Dicke model of 5 qubits with a diamagnetic term and a direct dipole coupling

N = 5 qubits with Pauli matrices X, Y, Z couple to an untruncated mode through q = a + a† and y = ΣXᵢ/√N. In units of a's quantum,
H = a†a + 0.5ΣZᵢ + 0.25q² + 0.6qy + 0.1y².
Enclose the ground energy E over all spin sectors, and ⟨q²⟩.

Bounds are rounded outwards (lower ones down, upper ones up), and product states' energies are rounded up. Gaps come from the printed numbers.

With |A|² = A†A, a†a = |a − a†|²/4 + q²/4 − 1/2, so the commuting coordinates x = (q, y) have the potential xᵀKx/4, with K = [2, 1.2; 1.2, 0.4]. The qubits' splitting is Δ = 1. If their total spin were an oscillator (Holstein–Primakoff), the squared frequencies would be the eigenvalues of diag(1, 1)(K + diag(0, 1)), so z² − 3.4z + 1.36 = 0 and z ≈ 0.463, 2.94. The unrounded roots estimate E as (Σ√z − 2)/2 − 2.5 ≈ −2.30288. A product state with ⟨X⟩ = 0, and each mode in its best Gaussian state, gives E ≤ −2.19289. Ritz's method on 486 permutation-symmetric states about it gives E ≤ −2.30254, a gain of C ≈ 0.110.

From below, subtract |A|²/4 for one operator A on each mode and each qubit, as if the ground state were a Gaussian in x.
For a: A = (a − a†) + 1.32q + 0.5y. Its commutator leaves (1.32 − 1)/2 = 0.16.
For a qubit: A = −icY + 1(X − y/√5) + (0.49q + 1.06y)/√5. Its own X has the weight 1 + (1.06 − 1)/5 = 1.012, so c = 1/1.012 ≈ 0.988142 makes the commutator supply 0.5Z. In the sum over the group, Σ(X − y/√N)² = N − y² and its cross terms cancel, so the group costs 5(c² + 1²)/4 ≤ 2.47054.
Let W's rows be the linear forms in x that end each A. What is left of K is
K + diag(0, 1²) − WᵀW = [0.0175, 0.0206; 0.0206, 0.0264].
That is positive semidefinite, with the nonzero pivots 0.018, 0.0022, so E ≥ 0.16 − 2.47054 = −2.31054.

With more digits, and with parts of W left out:
restriction | lower bound | gap/C | time
no x in the mode's A (adiabatic) | −2.908 | 5.5 | 10 ms
W diagonal | −2.791 | 4.4 | 10 ms
no q in the qubits' A | −2.379 | 0.70 | 10 ms
no y in the mode's A | −2.421 | 1.1 | 10 ms
no restriction | −2.30355 | 0.0092 | 10 ms
The oscillator estimate lies inside the enclosure.

Re-optimized squares give H + 0.05q² ≥ −2.25959 and H − 0.05q² ≥ −2.35178. Subtracting E ≤ −2.30254 and dividing shows 0.859 ≤ ⟨q²⟩ ≤ 0.9848 in the ground state, where a's vacuum has 1.

With one thing changed, and C taken afresh in each row:
change | product state's ⟨X⟩ | its energy | oscillator estimate | E | gap/C
mode–qubit couplings × 0.25 | 0 | −2.192893 | −2.206515 | [−2.205468, −2.205445] | 0.0018
× 0.5 | 0 | −2.192893 | −2.222884 | [−2.222389, −2.222322] | 0.0023
× 0.75 | 0 | −2.19289 | −2.25287 | [−2.25318, −2.25293] | 0.0042
× 1.5 | 0.639 | −2.279 | unstable | [−2.568, −2.532] | 0.14
× 2 | 0.921 | −3.381 | unstable | [−3.587, −3.439] | 2.6
each N × 4 | 0 | −9.69289 | −9.80288 | [−9.80306, −9.80279] | 0.0025
each N × 20 | 0 | −49.692893 | −49.802880 | [−49.802916, −49.802862] | 4.9e-4